Sums of squares for the gap of a qutrit chain with a matrix-product ground state

On an infinite chain with the states |0⟩, |1⟩, |2⟩, Ω has amplitudes ⋯A(s₁)A(s₂)⋯, where
A(0) = [[1,1], [0,2]]
A(1) = [[0,2], [1,1]]
A(2) = [[2,2], [1,0]]
In H = Σhᵢ, each h projects 2 adjacent sites on the kernel of their density matrix in Ω. Bound the bulk gap Δ.

All bounds are rounded outwards (lower ones down, upper ones up). The percentage width comes from the printed bounds, as does the percentage after “at least”, which is rounded down.

The entries of A(s₁)A(s₂) give the 2-site states that occur in Ω:
(1,1): |00⟩ + |01⟩ + 3|02⟩ + 2|11⟩ + 2|12⟩ + 2|20⟩ + 2|21⟩ + 6|22⟩
(1,2): 3|00⟩ + 3|01⟩ + 2|02⟩ + 4|10⟩ + 2|11⟩ + 6|20⟩ + 6|21⟩ + 4|22⟩
(2,1): 2|01⟩ + 2|02⟩ + |10⟩ + |11⟩ + 3|12⟩ + |20⟩ + 2|22⟩
(2,2): 4|00⟩ + 2|01⟩ + 3|10⟩ + 3|11⟩ + 2|12⟩ + |20⟩ + 2|21⟩ + 2|22⟩
They span 4 of 9 dimensions. Products of length 2 span all 2×2 matrices and 3 sites have exactly 4 zero-energy states. So on any longer stretch those differ only by their end indices, and Ω is the infinite chain's only one. The range of h is the orthogonal complement, spanned by these vectors:
|00⟩ + |01⟩ − |10⟩ − |11⟩
|00⟩ − |01⟩ + 2|02⟩ − |22⟩
|00⟩ − |01⟩ + 2|20⟩ − 2|21⟩
2|01⟩ − |10⟩ + 2|11⟩ − 2|12⟩ + |20⟩ − 2|21⟩
|00⟩ + |01⟩ + 2|02⟩ + 2|10⟩ − 2|11⟩ − 2|12⟩ − 2|20⟩ − |21⟩ + |22⟩

The transfer map E(X) = ΣA(s)XA(s)ᵀ is [[5,5,5,9], [2,2,4,4], [2,4,2,4], [2,1,1,5]] on X₁₁,X₁₂,X₂₁,X₂₂. From (x + 2)(x³ − 16x² + 39x − 18) = 0 its top eigenvalue is λ = 13.14, with left eigenvector L = [[1,0.9926], [0.9926,2.082]] and right R = [[1,0.4850], [0.4850,0.3651]]. The next in modulus is 2.26, so the correlation length is 0.568.

One site has density matrix [[0.245,0.252,0.323], [0.252,0.271,0.338], [0.323,0.338,0.484]]. A single mode Σₓe^(ikx)(Oₓ − ⟨O⟩)Ω is orthogonal to Ω, so Δ is at most its energy f/S, where f and S are the Fourier sums over all x of ⟨O₀†HOₓ⟩ and of the connected Cₓ = ⟨O₀†Oₓ⟩. Cₓ and S come from unrounded values:
O | ⟨O⟩ | C₀, C₁, C₂ | f | k | S | Δ ≤
|0⟩⟨0| | 0.245 | 0.185, 0.00805, 0.0000838 | 0.263 − 0.00868 cos k | 0 | 0.201 | 1.27
|0⟩⟨1| | 0.252 | 0.208, 0.0154, −0.0000368 | 0.292 + 0.0162 cos k | 0 | 0.238 | 1.30
|0⟩⟨2| | 0.323 | 0.380, −0.0124, 0.00391 | 0.557 − 0.0177 cos k | π | 0.413 | 1.40
|1⟩⟨0| | 0.252 | 0.181, 0.0154, −0.0000368 | 0.243 + 0.0253 cos k | 0 | 0.212 | 1.27
|1⟩⟨1| | 0.271 | 0.198, 0.0124, 0.000704 | 0.265 + 0.00245 cos k | 0 | 0.224 | 1.20
|1⟩⟨2| | 0.338 | 0.370, −0.0254, 0.00630 | 0.446 + 0.0168 cos k | π | 0.435 | 0.987
|2⟩⟨0| | 0.323 | 0.141, −0.0124, 0.00391 | 0.0595 + 0.00402 cos k | π | 0.174 | 0.319
|2⟩⟨1| | 0.338 | 0.157, −0.0254, 0.00630 | 0.06936 − 0.01353 cos k | π | 0.2216 | 0.375
|2⟩⟨2| | 0.484 | 0.250, 0.0496, 0.00243 | 0.1106 + 0.02922 cos k | 0 | 0.3541 | 0.395
Optimizing a plane wave of one tensor B that replaces the A's on 1, 2, 3, 4, 5 sites (8, 24, 72, 216, 648 parameters, 3 s) gives Δ ≤ 0.2136, 0.20820, 0.208086, 0.208082, 0.208082 at k = π.

Lower bounds. Let εₘ be the least nonzero level of m consecutive terms with open ends. Terms more than 1 apart commute, so their products are ≥ 0, and ‖h‖ ≤ 1. Squaring the block and adding its translates, as Knabe did, then gives Δ ≥ (mεₘ − 1)/(m − 1), which no length below makes positive. Gosset and Mozgunov's weights j(m + 1 − j) on the terms give (25/21)(ε₄ − 1/5) at m = 4. More flexibly, a semidefinite program makes Σᵢⱼhᵢhⱼ/(m − |i − j|) − γΣhᵢ/m + Y⊗1 − 1⊗Y ≥ 0 on the block, where Y acts on the excited states of m − 1 terms, within each class of strings that they connect. Over all translates Y cancels and only distant products are missing, so H² ≥ γH and Δ ≥ γ.
m | largest matrix | εₘ ≥ | Gosset–Mozgunov | unknowns in Y | γ | seconds
2 | 27 | 0.2286 | none | 15 | fails (≈ −0.095) | 0.03
3 | 81 | 0.2201 | none | 276 | 0.2066 | 0.2
4 | 243 | 0.2160 | 2/105 | 3003 | 0.208018 | 10

What mattered at m = 3. Each version of that inequality is limited by a worst block state (uncertified), whose products at distance 0, 1, … add up to about the best γ, in units of its energy. With Y = 0 it has 37, 50, 13% of its energy on successive terms, whereas Y forces equal shares.
version | products by distance | γ
Y = 0 | 1.000, −1.170, 0.012 | none
no products beyond distance 1 | 1.0000, −0.9366 | 0.0633
full | 1.000, −0.816, 0.023 | 0.2066

So 0.208018 ≤ Δ ≤ 0.208082, a width of 0.031% of the upper bound. The level ε₄ exceeds Δ by at least 3.8%. A ring of 9 sites has gap 0.211 (uncertified), but these bounds are for the infinite chain.